Two-electron density-matrix bounds for the methyl anion (CH₃⁻) with C–H at 1.9 Å, (8e, 7o)

The model geometry is C3v, with these bond lengths in Å: each C–H 1.14. Angle: H1–C–H2 100°. From there C–H1, C–H2 and C–H3 are set to 1.9 Å, the pieces moving rigidly. H is the Coulomb Hamiltonian of 8 electrons in the 7 natural orbitals of a ¹A′ CASSCF/6-31G solution, with 1 inner orbital (1 a′) kept full. This finite model is defined by its integrals in double precision, and its lower bounds say nothing about the continuum.

Orbitals (Cs labels; main atomic weights):
1 (a′): C 2s
2 (a′): σ(C–H1); H1 1s 41%, C 2p 38%
3 (a″): σ(C–H2, C–H3); H2/H3 1s 61%, C 2p 38%
4 (a′): σ(C–H); H 1s 52%, C 2p 43%
5 (a′): σ*(C–H); C 2p 56%, H 1s 39%
6 (a′): σ*(C–H1); C 2p 61%, H1 1s 25%
7 (a″): σ*(C–H2, C–H3); C 2p 61%, H2/H3 1s 38%

The determinant Φ with occupations |2222000⟩ lies at −39.1814 hartree. E is H's lowest singlet eigenvalue, in millihartree (mEh) from there, and −E will be called the correlation energy. How closely does each positivity condition bound E, and what does it forbid?

Energy bounds are rounded outwards (lower ones down, upper ones up). The gaps and percentages that follow come from the printed numbers, and are rounded down where marked ≥.

⟨H⟩ is linear in the one- and two-electron density matrices (the moments), so its minimum under conditions that every state obeys is a lower bound, here certified in interval arithmetic. The minimizing moments are called the optimum. With annihilators a, occupations n = a†a and their total N, ⟨B†B⟩ ≥ 0 for any linear combination B of monomials aa (D), a†a† (Q) or a†a (G). For aaa (T1) or a†aa (T2), the three-electron terms cancel in ⟨B†B + BB†⟩ ≥ 0. The moments are spin-invariant, and obey the sum rules ⟨X(N − 8)⟩ = ⟨XS_z⟩ = 0 for X = 1 or a†a. So the 8 electrons form 10 singlet and 18 triplet pairs, and the 6 holes 6 and 9. The 365 distinct moments fill blocks of these sizes.
operators | A′ | A″
D, Q, spin 0 | 18 | 10
D, Q, spin 1 | 11 | 10
G, spin 0 | 29 | 20
G, spin 1 | 29 | 20
T1, spin 1/2 | 60 | 52
T1, spin 3/2 | 15 | 20
T2, spin 1/2 | 185 | 158
T2, spin 3/2 | 75 | 72

H couples Φ by V = 129 mEh to a function with occupations |2121110⟩ that lies Δ = 615 above it, so those two alone reach about Δ/2 − √(V² + Δ²/4) = −26. Full CI (260 ¹A′ functions) gives a state Ψ with the leading weights |2222000⟩ 0.782, |2121110⟩ 0.035, |2211101⟩ 0.035, |2022020⟩ 0.022, |2202002⟩ 0.022, |2220200⟩ 0.018 and occupations 1.984, 1.857, 1.857, 1.834, 0.161, 0.154, 0.154. Ψ proves E ≤ −154.542 and is numerically exact, so a lower bound's gap to that is its own slack. Among cheaper upper bounds, CISD (51 functions) gives −134, CISDT (134 functions) gives −138.3 and CISDTQ (222 functions) gives −153.22.

In the ladder, Pauli caps each spin orbital at one electron. An eigenvalue is the least value of a condition's mean square over B with coefficients of norm 1, and the last column has those below −10⁻⁵ of the next two conditions, at each optimum.
conditions | E ≥ | gap | gap over −E | seconds | eigenvalues
D | −2856 | 2701.458 | 1748% | 0.1 | Q −1.9, G −4.7
D+Pauli | −2492 | 2337.458 | 1513% | 0.1 | Q −0.92, G −4.2
DQ | −496 | 341.458 | 221% | 0.1 | G −1.5, T1 −0.39
DG | −212.5 | 57.958 | 38% | 0.2 | Q −0.15, T1 −0.097
DQG | −171.22 | 16.678 | 11% | 0.3 | T1 −0.016, T2 −0.031
DQG+T1 | −164.25 | 9.708 | 6.3% | 0.5 | T2 −0.011
DQG+T2 | −155.693 | 1.151 | 0.74% | 2.4 | T1 −0.00002
DQG+T1+T2 | −155.692 | 1.150 | 0.74% | 3.0 | –

D alone lets orbital 1 [C 2s] hold 3.18 electrons, and Pauli closes 13% of the D gap.

The D+Pauli optimum violates Q, for example on orbital 1 [C 2s]. For B = a†₁↑a†₁↓, B†B = (1−n₁↑)(1−n₁↓) = 1 − n₁↑ − n₁↓ + n₁↑n₁↓ has the mean 0.006 in Ψ, but −0.617 in that optimum. In all, Q closes 85% of the D+Pauli gap. Imposing this inequality alone gives E ≥ −2451, or 2.1% of the gain from Q.

The DQ optimum violates G, for example on orbitals 2 [σ(C–H1)] and 6 [σ*(C–H1)]. Take B₁ = a†₆↓a₂↓ and B₂ = a†₂↑a₆↑.
rounded mean of | Ψ | DQ
B₁†B₁ = n₂↓(1−n₆↓) = n₂↓ − n₂↓n₆↓ | 0.899 | 0.567
B₂†B₂ = (1−n₂↑)n₆↑ = n₆↑ − n₂↑n₆↑ | 0.048 | 0.114
B₁†B₂ = a†₂↓a₆↓a†₂↑a₆↑ = a†₂↑a†₂↓a₆↓a₆↑ | −0.154 | −0.428
In the last column the cross term's size exceeds the Cauchy–Schwarz limit √(0.567×0.114) = 0.254. For B = B₁ + B₂, ⟨B†B⟩ = 0.567 + 0.114 − 2×0.428 = −0.175, against 0.639 in Ψ. In all, G closes 95% of the DQ gap. Imposing this 2×2 block alone gains next to nothing. All of G on these 2 orbitals gains next to nothing.

The DG optimum violates Q, for example on orbitals 1 [C 2s], 2 [σ(C–H1)] and 6 [σ*(C–H1)]. Take B₁ = a†₆↑a†₆↓, B₂ = a†₁↑a†₁↓ and B₃ = a†₂↑a†₂↓.
rounded mean of | Ψ | DG
B₁†B₁ = (1−n₆↑)(1−n₆↓) = 1 − n₆↑ − n₆↓ + n₆↑n₆↓ | 0.889 | 0.858
B₂†B₂ = (1−n₁↑)(1−n₁↓) = 1 − n₁↑ − n₁↓ + n₁↑n₁↓ | 0.006 | 0.040
B₃†B₃ = (1−n₂↑)(1−n₂↓) = 1 − n₂↑ − n₂↓ + n₂↑n₂↓ | 0.037 | 0.035
B₁†B₂ = a₆↓a₆↑a†₁↑a†₁↓ = a†₁↑a†₁↓a₆↓a₆↑ | −0.042 | −0.172
B₁†B₃ = a₆↓a₆↑a†₂↑a†₂↓ = a†₂↑a†₂↓a₆↓a₆↑ | −0.154 | −0.199
B₂†B₃ = a₁↓a₁↑a†₂↑a†₂↓ = a†₂↑a†₂↓a₁↓a₁↑ | 0.011 | −0.003
For B = B₁ + 2B₂ + 2B₃, the last column gives ⟨B†B⟩ = 0.858 + 4×0.040 + 4×0.035 − 4×0.172 − 4×0.199 − 8×0.003 = −0.350, against 0.365 in Ψ. In all, Q closes 71% of the DG gap. Imposing this 3×3 block alone gives E ≥ −211.4, or 2.7% of the gain from Q. All of Q on these 3 orbitals gives E ≥ −210.7, or 4.4% of that gain.

The DQG optimum violates T1, for example on orbitals 2 [σ(C–H1)], 3 [σ(C–H2, C–H3)], 4 [σ(C–H)] and 7 [σ*(C–H2, C–H3)]. Take B₁ = a₇↑a₄↑a₂↓, B₂ = a₇↑a₄↓a₄↑ and B₃ = a₇↑a₃↓a₃↑ (braces are anticommutators).
rounded mean of | Ψ | DQG
{B₁†, B₁} = n₂↓n₄↑n₇↑ + (1−n₂↓)(1−n₄↑)(1−n₇↑) = 1 − n₂↓ − n₄↑ − n₇↑ + n₂↓n₄↑ + n₂↓n₇↑ + n₄↑n₇↑ | 0.0664 | 0.0733
{B₂†, B₂} = n₄↑n₄↓n₇↑ + (1−n₄↑)(1−n₄↓)(1−n₇↑) | 0.0635 | 0.0534
{B₃†, B₃} = n₃↑n₃↓n₇↑ + (1−n₃↑)(1−n₃↓)(1−n₇↑) | 0.0218 | 0.0086
{B₁†, B₂} = −[n₄↑n₇↑ − (1−n₄↑)(1−n₇↑)]a†₂↓a₄↓ = (1 − n₄↑ − n₇↑)a†₂↓a₄↓ | −0.0117 | −0.0098
{B₁†, B₃} = [n₇↑ + (1−n₇↑)]a†₂↓a†₄↑a₃↓a₃↑ = a†₂↓a†₄↑a₃↓a₃↑ | 0.0134 | 0.0132
{B₂†, B₃} = [n₇↑ + (1−n₇↑)]a†₄↑a†₄↓a₃↓a₃↑ = a†₄↑a†₄↓a₃↓a₃↑ | 0.0227 | 0.0217
For B = B₁ + B₂ − 3B₃, the last column gives ⟨B†B + BB†⟩ = 0.0733 + 0.0534 + 9×0.0086 − 2×0.0098 − 6×0.0132 − 6×0.0217 = −0.0249, against 0.0861 in Ψ. In all, T1 closes 42% of the DQG gap. Imposing this 3×3 block alone gives E ≥ −171.20, or 0.3% of the gain from T1. All of T1 on these 4 orbitals gives E ≥ −171.16, or 0.9% of that gain.

The DQG optimum violates T2, for example on orbitals 1 [C 2s], 2 [σ(C–H1)], 4 [σ(C–H)] and 6 [σ*(C–H1)]. Take B₁ = a†₁↓a₆↑a₂↑ and B₂ = a†₁↓a₄↑a₁↑.
rounded mean of | Ψ | DQG
{B₁†, B₁} = (1−n₁↓)n₂↑n₆↑ + n₁↓(1−n₂↑)(1−n₆↑) = n₁↓ − n₁↓n₂↑ − n₁↓n₆↑ + n₂↑n₆↑ | 0.0265 | 0.0250
{B₂†, B₂} = n₁↑(1−n₁↓)n₄↑ + (1−n₁↑)n₁↓(1−n₄↑) | 0.0006 | −0.0003
{B₁†, B₂} = [(1−n₁↓) + n₁↓]a†₂↑a†₆↑a₄↑a₁↑ = a†₂↑a†₆↑a₄↑a₁↑ | 0.0004 | 0.0061
The last column's −0.0003 for B₂ is already impossible, and the cross term makes it worse. For B = B₁ − 3B₂, ⟨B†B + BB†⟩ = 0.0250 − 9×0.0003 − 6×0.0061 = −0.0143, against 0.0295 in Ψ. In all, T2 closes 93% of the DQG gap. Imposing this 2×2 block alone gives E ≥ −171.17, or 0.3% of the gain from T2. All of T2 on these 4 orbitals gives E ≥ −169.88, or 8.6% of that gain.

The DQG+T1 optimum violates T2, for example on orbitals 1 [C 2s] and 4 [σ(C–H)]. For B = a†₁↓a₄↑a₁↑, {B†, B} = n₁↑(1−n₁↓)n₄↑ + (1−n₁↑)n₁↓(1−n₄↑) = n₁↓ − n₁↑n₁↓ + n₁↑n₄↑ − n₁↓n₄↑ has the mean 0.0006 in Ψ, but −0.0013 in that optimum. In all, T2 closes 88% of the DQG+T1 gap. Imposing this inequality alone gives E ≥ −164.15, or 1.2% of the gain from T2. All of T2 on these 2 orbitals gives E ≥ −164.15, or 1.2% of that gain.

The optima's moments, here and above, are uncertified. In this selection, n with no arrow counts both spins, and S is an orbital's spin.
rounded mean of | Ψ | DQG+T1+T2 | DQG+T1 | DQG | DQ
n₁ | 1.984 | 1.983 | 1.975 | 1.957 | 1.831
n₂, n₃ | 1.857 | 1.854 | 1.845 | 1.843 | 1.466
n₄ | 1.834 | 1.830 | 1.810 | 1.816 | 1.528
n₅ | 0.161 | 0.165 | 0.182 | 0.192 | 0.590
n₆, n₇ | 0.154 | 0.157 | 0.171 | 0.175 | 0.559
a†₆↑a†₆↓a₂↓a₂↑ | −0.154 | −0.156 | −0.165 | −0.170 | −0.428
a†₅↑a†₅↓a₄↓a₄↑ | −0.138 | −0.141 | −0.140 | −0.123 | −0.349
a†₆↑a†₆↓a₄↓a₄↑ | −0.073 | −0.072 | −0.071 | −0.070 | 0.032
S₂·S₄ | −0.034 | −0.034 | −0.036 | −0.040 | 0.017
S₅·S₆ | −0.033 | −0.034 | −0.035 | −0.041 | 0.067

So −155.692 ≤ E ≤ −154.542. CISD provably holds at least 134/171.22 ≥ 78.2% of the correlation energy by DQG, and 134/155.692 ≥ 86.0% by DQG+T1+T2.